A ground-state bootstrap for a spin-½ chain of period two with XIZ, XX, ZZ and X terms

Each cell n ∈ ℤ has two spins ½, with Pauli matrices (Xₙ, Yₙ, Zₙ) and (X′ₙ, Y′ₙ, Z′ₙ), and

H = Σₙ [X′ₙZ′ₙ₊₁ + 0.5 X′ₙXₙ₊₁ + 0.75 Z′ₙZₙ₊₁ − 0.5 X′ₙ].

Without a trial state, bound ⟨X′ₙZ′ₙ₊₁⟩ and the energy per cell, e, in every translation-invariant ground state.

Bounds are rounded outwards (lower ones down, upper ones up). Widths and percentages come from the printed bounds.

A ground state is stationary and no local operator A can lower its energy, so ⟨[H, A]⟩ = 0 and ⟨A†[H, A]⟩ ≥ 0. For example,

[H, Xₙ] = 2i(0.75Z′ₙ₋₁Yₙ),
[H, Zₙ] = 2i(−0.5X′ₙ₋₁Yₙ),
[H, X′ₙ] = 2i(0.75Y′ₙZₙ₊₁ + X′ₙ₋₁Y′ₙ),
[H, Z′ₙ] = 2i(0.5Y′ₙ − 0.5Y′ₙXₙ₊₁ − Y′ₙZ′ₙ₊₁).

A semidefinite program over locally translation-invariant density matrices on four spins (ordered 1, 1′, 2, …) gives only ⟨X′ₙZ′ₙ₊₁⟩ ≤ 1. Each line adds one equation, or the real part of one inequality, rescaled and with its strings translated to the origin. It was picked for its gain and brevity, from up to 12 violated ones tried at that step. Its value at the previous optimum and the program's new bound follow.
- A = Y′₁: ⟨2X′₁ − 2X′₁X₂ − 3Z′₁Z₂ − 8X′₁Z′₂⟩ ≥ 0 (was −8.00), and now ⟨X′ₙZ′ₙ₊₁⟩ ≤ 0.591.
- A = Y′₁ + 3iZ′₁: ⟨12X₁ + 20X′₁ + 24Z′₁ − 20X′₁X₂ − 3Z′₁Z₂ − 44X′₁Z′₂⟩ ≥ 12 (was 6.78), and now ⟨X′ₙZ′ₙ₊₁⟩ ≤ 0.557.
- A = Z′₁Y₂: ⟨3X₁ − 2Y′₁Y₂ + 4Y′₁Y₂Z′₂⟩ = 0 (was −1.08), and now ⟨X′ₙZ′ₙ₊₁⟩ ≤ 0.539.
- A = Y₁: ⟨2X′₁Z₂ − 3Z′₁X₂⟩ = 0 (was −1.44), and now ⟨X′ₙZ′ₙ₊₁⟩ ≤ 0.505.

Starting afresh from e ≤ 1.774:
- A = 3Y′₁ + iZ′₁: ⟨12X₁ + 20X′₁ + 24Z′₁ − 20X′₁X₂ − 27Z′₁Z₂ − 76X′₁Z′₂⟩ ≥ 12 (was −109.01), and now e ≤ 0.639.
- A = 2X₁ − iY₁: ⟨12Z′₁ + 2X′₁X₂ + 15Z′₁Z₂⟩ ≤ 0 (was 24.85), and now e ≤ 0.081.
- A = Y₁ + iZ₁: ⟨4X′₁ − 4X′₁X₂ − 3Z′₁Z₂⟩ ≥ 0 (was −4.52), and now e ≤ 0.044.
No short condition was found that clearly improves ⟨X′ₙZ′ₙ₊₁⟩ ≥ −1.

The state may be averaged over complex conjugation and over the Pauli strings that commute with H, which settles many equations. With the remaining ones that fit the window (for single strings A within it), and the inequalities of all A on k adjacent spins, the bounds are as follows. Widths are those of e, relative to the estimate |e| ≈ 1.71958 from the trial state below.

spins | k | equations | ⟨X′ₙZ′ₙ₊₁⟩ | e | width / |e| | time
4 | 1 | 7 | −1 to 0.484 | −1.773 to −0.042 | 101% | 0.2 s
5 | 2 | 38 | −0.721 to −0.378 | −1.7418 to −1.482 | 15% | 2 s

A matrix-product state of bond dimension 16 has ⟨X′ₙZ′ₙ₊₁⟩ = −0.4898 and proves e ≤ −1.71958. On five spins:

conditions | ⟨X′ₙZ′ₙ₊₁⟩
equations only | −1 to 1
equations, k = 1 | −1 to 0.358
equations, k = 2 | −0.721 to −0.378
e ≤ −1.71958 only | −0.736 to −0.440
equations, k = 2, e ≤ −1.71958 | −0.622 to −0.485

On five spins positivity alone gives e ≥ −1.7497, and commutators raise that to −1.7418, closing about 26% of its gap to −1.71958. Without a trial state, the best bounds are −0.721 ≤ ⟨X′ₙZ′ₙ₊₁⟩ ≤ −0.378 and −1.7418 ≤ e ≤ −1.482. They come from the first table's row for five spins. The programs' certificates are not printed.